When does a Dirac level dive? Critical couplings of the softened Coulomb field 1/(r + 4)

In the continuum in three dimensions (ħ = c = 1, unit mass), the radial Dirac equations are G′ + κG/r = (1 + E − V)F and F′ − κF/r = (1 − E + V)G. Here V = −ζf, with f = 1/(r + 4). For κ = −1, 1 and −2, bound the ζ at which the lowest level reaches the lower continuum, E = −1. Errors are relative to that ζ.

Bounds are rounded outwards (lower ones down, upper ones up). Errors come from the printed numbers.

At E = −1, eliminating F leaves the form ∫[(G′ + κG/r)²/(ζf) + (2 − ζf)G²] dr, which is positive until the level dives. Completing the square with any y(r) gives ζ ≥ inf L, where L = (2 + y′ − 2κy/r)/((1 + y²)f). Setting the form to zero for a trial G, with averages in G², gives ζ ≤ (1 + √(1 + PK))/P, with P = ⟨f⟩ and K = ⟨(G′/G + κ/r)²/f⟩. From a simple start, and with coefficients from convex optimization, each step adds the term that does best and can be rounded and proved in interval arithmetic, with near ties going to the shorter formula. A few of the others, picked by rank, are compared with it, using unrounded and uncertified optima. The tables give L at a few radii, the lower bound's error, and the time to round and prove it. Errors are measured from the middle of a validated node count's interval.

Take κ = −1.
1. With y = 0.4, L = (2 + 0.8/r)/(1.16f) ≥ 11.94, tightest at r ≈ 1.3.
2. Adding 1/(5 + r) removes 97% of the error. That gain would be 99.9% as large with ln(1 + 0.5r) and 48% with r/(4 + r²). With y = 1.56 − 7.602/(5 + r), y′ + 2y/r = 3.12/r − 7.602(10 + r)/(r(5 + r)²) and L ≥ 12.875, tightest at r ≈ 0.81 and 2.5.
3. Adding r/(1 + r²) removes 73% of the error. That gain would be 92% as large with r e^(−5r) and 37% with r/(2 + r). With y = 1.566 − 7.77/(5 + r) + 0.0366r/(1 + r²), y′ + 2y/r = 3.132/r − 7.77(10 + r)/(r(5 + r)²) + 0.0366(3 + r²)/(1 + r²)² and L ≥ 12.8929, tightest at r ≈ 1.9.
4. Adding r/(25 + r²) removes 71% of the error. That gain would be 78% as large with ln(1 + 0.5r) and 28% with e^(−2r). With y = 1.88 − 9.345/(5 + r) + 0.0274r/(1 + r²) − 1.2073r/(25 + r²), y′ + 2y/r = 3.76/r − 9.345(10 + r)/(r(5 + r)²) + 0.0274(3 + r²)/(1 + r²)² − 1.2073(75 + r²)/(25 + r²)² and L ≥ 12.8975, tightest at r ≈ 0.46, 1.4 and 3.1.
A node count gives 12.89935 < ζ < 12.89936.
step | L(0.3) | L(0.77) | L(1.4) | L(2.3) | L(4) | error | time
1 | 17.30 | 12.50 | 11.97 | 12.75 | 15.17 | 7.4% | 20 ms
2 | 13.158 | 12.876 | 12.888 | 12.876 | 12.974 | 0.19% | 0.1 s
3 | 12.9080 | 12.8938 | 12.8933 | 12.8948 | 13.014 | 0.050% | 0.2 s
4 | 12.9098 | 12.8992 | 12.8975 | 12.8979 | 12.9004 | 0.014% | 0.4 s
G = r e^(−0.9r) has P ≈ 0.181064 and K = ⟨0.9²/f⟩ = 4.59, so ζ ≤ 12.997 (0.76%). G = r^(3/2) e^(−1.3r) has P ≈ 0.183781 and K = ⟨(0.5/r − 1.3)²/f⟩ = 1469/300 ≈ 4.89667, so ζ ≤ 12.942 (0.33%).

Take κ = 1.
1. With y = −0.4, L = (2 + 0.8/r)/(1.16f) ≥ 11.9, tightest at r ≈ 1.3.
2. Adding 1/√r removes 97% of the error. That gain would be 97% as large with r/(0.5 + r). With y = 1.2 − 1.902/√r, y′ − 2y/r = −2.4/r + 4.755/r^(3/2) and L ≥ 14.571, tightest at r ≈ 0.86 and 2.3.
3. Adding 1/(0.5 + r) removes 85% of the error. That gain would be 96% as large with e^(−r). With y = 1.85 − 4.224/√r + 2.481/(0.5 + r), y′ − 2y/r = −3.7/r + 10.56/r^(3/2) − 9.924(1 + 3r)/(r(1 + 2r)²) and L ≥ 14.65, tightest at r ≈ 1.1 and 2.7.
A node count gives 14.66375 < ζ < 14.66376.
step | L(0.4) | L(0.99) | L(1.8) | L(2.8) | L(4) | error | time
1 | 15.2 | 12.1 | 12.2 | 13.4 | 15.2 | 19% | 10 ms
2 | 15.259 | 14.586 | 14.595 | 14.614 | 15.024 | 0.63% | 80 ms
3 | 14.667 | 14.652 | 14.660 | 14.652 | 14.741 | 0.094% | 0.2 s
G = r² e^(−1.1r) has P ≈ 0.163345 and K = ⟨(3/r − 1.1)²/f⟩ = 5.94, so ζ ≤ 14.716 (0.36%). G = r^(5/2) e^(−1.4r) has P ≈ 0.165919 and K = ⟨(3.5/r − 1.4)²/f⟩ = 6.356, so ζ ≤ 14.6661 (0.016%).

Take κ = −2.
1. With y = 0.4, L = (2 + 1.6/r)/(1.16f) ≥ 14.44, tightest at r ≈ 1.8.
2. Adding r/(5 + r) removes 98% of the error. That gain would be 99% as large with r e^(−0.1r). With y = 0.026 + 1.429r/(5 + r), y′ + 4y/r = 0.104/r + 1.429(25 + 4r)/(5 + r)² and L ≥ 15.211, tightest at r ≈ 2.5.
3. Adding r/(25 + r²) removes 90% of the error. That gain would be 58% as large with r e^(−0.2r). With y = 0.0202 + 1.774r/(5 + r) − 1.324r/(25 + r²), y′ + 4y/r = 0.0808/r + 1.774(25 + 4r)/(5 + r)² − 1.324(125 + 3r²)/(25 + r²)² and L ≥ 15.2256, tightest at r ≈ 1.2, 2.2 and 3.9.
A node count gives 15.22729 < ζ < 15.22730.
step | L(0.6) | L(1.3) | L(2) | L(3) | L(5) | error | time
1 | 18.51 | 14.76 | 14.48 | 15.29 | 18.00 | 5.2% | 10 ms
2 | 15.251 | 15.220 | 15.216 | 15.220 | 15.484 | 0.11% | 90 ms
3 | 15.2666 | 15.2258 | 15.2257 | 15.2260 | 15.2325 | 0.011% | 0.2 s
G = r² e^(−1.1r) has P ≈ 0.163345 and K = ⟨1.1²/f⟩ = 7.59, so ζ ≤ 15.285 (0.38%). G = r^(5/2) e^(−1.4r) has P ≈ 0.165919 and K = ⟨(0.5/r − 1.4)²/f⟩ = 8.036, so ζ ≤ 15.2335 (0.041%).

The local and trial bounds alone prove that κ = −1 dives before κ = 1, and prove that κ = 1 dives before κ = −2.